Anticommuting sets for the XY model on a graph of five sites and seven bonds

Each site has a spin ½ with Pauli matrices X, Y, Z, and a string is a product of these. Enclose the lowest eigenvalue E₀ of
  (a) H = −2X₁X₂ − 2X₁X₃ − 2X₁X₄ − 2X₂X₅ − 2X₃X₄ − 2X₃X₅ − 2X₄X₅ − 3Y₁Y₂ − 3Y₁Y₃ − 3Y₁Y₄ − 3Y₂Y₅ − 3Y₃Y₄ − 3Y₃Y₅ − 3Y₄Y₅
  (b) H = X₁X₂ + X₁X₃ + 2X₁X₄ + 2X₂X₅ + X₃X₄ + X₃X₅ + 2X₄X₅ + 3Y₁Y₂ + 3Y₁Y₃ + 4Y₁Y₄ + 4Y₂Y₅ + 2Y₃Y₄ + 4Y₃Y₅ + 3Y₄Y₅

Bounds are rounded outwards (lower ones down, upper ones up). Percentages come from the rounded numbers as printed.

(a) Giving each term its own lowest eigenvalue, E₀ ≥ −35. These terms anticommute:
  X₁X₂ with Y₁Y₃, Y₁Y₄, Y₂Y₅
  X₁X₃ with Y₁Y₂, Y₁Y₄, Y₃Y₄, Y₃Y₅
  X₁X₄ with Y₁Y₂, Y₁Y₃, Y₃Y₄, Y₄Y₅
  X₂X₅ with Y₁Y₂, Y₃Y₅, Y₄Y₅
  X₃X₄ with Y₁Y₃, Y₁Y₄, Y₃Y₅, Y₄Y₅
  X₃X₅ with Y₁Y₃, Y₂Y₅, Y₃Y₄, Y₄Y₅
  X₄X₅ with Y₁Y₄, Y₂Y₅, Y₃Y₄, Y₃Y₅
A sum Σ aP of mutually anticommuting strings squares to Σ a², so it is at least −√(Σ a²). Splitting the terms into such groups,
  −2X₁X₂ − 3Y₁Y₃ ≥ −√(4 + 9) = −√13
  −3Y₁Y₂ − 2X₁X₃ ≥ −√(9 + 4) = −√13
  −2X₁X₄ − 3Y₃Y₄ ≥ −√(4 + 9) = −√13
  −2X₃X₄ − 3Y₃Y₅ ≥ −√(4 + 9) = −√13
  −3Y₁Y₄ − 2X₄X₅ ≥ −√(9 + 4) = −√13
  −2X₂X₅ − 3Y₄Y₅ ≥ −√(4 + 9) = −√13
  −2X₃X₅ − 3Y₂Y₅ ≥ −√(4 + 9) = −√13
and E₀ ≥ −7√13 ≥ −25.2389.

For an upper bound, take these blocks side by side (unnormalized, with Z = 1 on ↑):
  −4i|↑↑⟩ + 5|↑↓⟩ + 5|↓↑⟩ + 4i|↓↓⟩ on sites 1 and 2, with ⟨X₁⟩ = ⟨X₂⟩ = 0, ⟨Y₁⟩ = ⟨Y₂⟩ = 40/41, ⟨X₁X₂⟩ = 9/41, ⟨Y₁Y₂⟩ = 1
  −2i|↑↑↑⟩ + 3|↑↑↓⟩ + 3|↑↓↑⟩ + 3i|↑↓↓⟩ + 3|↓↑↑⟩ + 3i|↓↑↓⟩ + 3i|↓↓↑⟩ − 2|↓↓↓⟩ on sites 3, 4 and 5, with ⟨X₃⟩ = ⟨X₄⟩ = ⟨X₅⟩ = 0, ⟨Y₃⟩ = ⟨Y₄⟩ = ⟨Y₅⟩ = ⟨Y₃Y₄⟩ = ⟨Y₃Y₅⟩ = ⟨Y₄Y₅⟩ = 30/31, ⟨X₃X₄⟩ = ⟨X₃X₅⟩ = ⟨X₄X₅⟩ = 6/31
A term's mean is the product of its parts' means in the blocks. This gives ⟨H⟩ = −2·(9/41) − 2·(6/31) − 2·(6/31) − 2·(6/31) − 3 − 3·(40/41)·(30/31) − 3·(40/41)·(30/31) − 3·(40/41)·(30/31) − 3·(30/31) − 3·(30/31) − 3·(30/31) ≤ −21.8072.

Hence −25.2389 ≤ E₀ ≤ −21.8072, a gap of 16% of the trial energy's depth below the spectrum's mean (at 0). Numerically (uncertified) E₀ ≈ −22.7056, so the lower bound has 74% of the slack.

(b) Term by term, E₀ ≥ −33. Grouping the terms,
  X₁X₂ + 3Y₁Y₃ ≥ −√(1 + 9) = −√10
  3Y₁Y₂ + 2X₁X₄ ≥ −√(9 + 4) = −√13
  X₁X₃ + 2Y₃Y₄ ≥ −√(1 + 4) = −√5
  X₃X₄ + 3Y₄Y₅ ≥ −√(1 + 9) = −√10
  4Y₁Y₄ + 2X₄X₅ ≥ −√(16 + 4) = −2√5
  2X₂X₅ + 4Y₃Y₅ ≥ −√(4 + 16) = −2√5
  X₃X₅ + 4Y₂Y₅ ≥ −√(1 + 16) = −√17
and E₀ ≥ −5√5 − 2√10 − √13 − √17 ≥ −25.2336.

Putting a = ⟨P⟩ gives Σ⟨P⟩² ≤ 1 on any such set. These inequalities can be added with weights, even where the sets overlap. The weighted sets
  2 × {X₁X₃, Y₁Y₂}
  1 × {X₁X₂, Y₁Y₃}
  1 × {X₁X₄, Y₁Y₂}
  2 × {X₁X₄, Y₁Y₃}
  2 × {X₁X₂, Y₁Y₄}
  2 × {X₃X₄, Y₁Y₄}
  2 × {X₁X₄, Y₃Y₄}
  2 × {X₃X₅, Y₂Y₅}
  2 × {X₄X₅, Y₂Y₅}
  2 × {X₂X₅, Y₃Y₅}
  2 × {X₄X₅, Y₃Y₅}
  3 × {X₂X₅, Y₄Y₅}
add up to 3⟨X₁X₂⟩² + 2⟨X₁X₃⟩² + 5⟨X₁X₄⟩² + 5⟨X₂X₅⟩² + 2⟨X₃X₄⟩² + 2⟨X₃X₅⟩² + 4⟨X₄X₅⟩² + 3⟨Y₁Y₂⟩² + 3⟨Y₁Y₃⟩² + 4⟨Y₁Y₄⟩² + 4⟨Y₂Y₅⟩² + 2⟨Y₃Y₄⟩² + 4⟨Y₃Y₅⟩² + 3⟨Y₄Y₅⟩² ≤ 23. By Cauchy–Schwarz, with each squared coupling divided by its coefficient in that sum,
  ⟨H⟩² ≤ 23·(1/3 + 1/2 + 4/5 + 4/5 + 1/2 + 1/2 + 4/4 + 9/3 + 9/3 + 16/4 + 16/4 + 4/2 + 16/4 + 9/3) = 18929/30,
so E₀ ≥ −25.1191.

For an upper bound, start from the uniform mixture with Y₁Y₃ = Y₁Y₄ = Y₂Y₅ = Y₃Y₅ = −1. With c = cos θ and s = sin θ, U = exp(iθG/2) has U†PU = cP + i·sPG if P anticommutes with G. Apply U in turn for
  G = Z₁Y₃X₄, c₁ = 24/25, s₁ = 7/25
  G = X₂Y₃Z₅, c₂ = 40/41, s₂ = 9/41
  G = Y₁Z₄X₅, c₃ = 40/41, s₃ = 9/41
Only products of the fixed strings have nonzero means in the starting state, so ⟨X₁X₂⟩ = −s₁s₂s₃ = −567/42025, ⟨X₁X₃⟩ = ⟨X₃X₄⟩ = ⟨X₃X₅⟩ = 0, ⟨X₁X₄⟩ = −s₁ = −7/25, ⟨X₂X₅⟩ = −s₂ = −9/41, ⟨X₄X₅⟩ = −s₃ = −9/41, ⟨Y₁Y₂⟩ = ⟨Y₄Y₅⟩ = −c₁c₂ = −192/205, ⟨Y₁Y₃⟩ = −c₁ = −24/25, ⟨Y₁Y₄⟩ = ⟨Y₂Y₅⟩ = −c₃ = −40/41, ⟨Y₃Y₄⟩ = c₁c₃ = 192/205, ⟨Y₃Y₅⟩ = −c₂c₃ = −1600/1681. This gives ⟨H⟩ = −567/42025 + 2·(−7/25) + 2·(−9/41) + 2·(−9/41) + 3·(−192/205) + 3·(−24/25) + 4·(−40/41) + 4·(−40/41) + 2·(192/205) + 4·(−1600/1681) + 3·(−192/205) ≤ −19.6900.

Hence −25.1191 ≤ E₀ ≤ −19.6900, a gap of 28% of the trial energy's depth below the spectrum's mean (at 0). Numerically E₀ ≈ −19.8879, so the lower bound has 96% of the slack.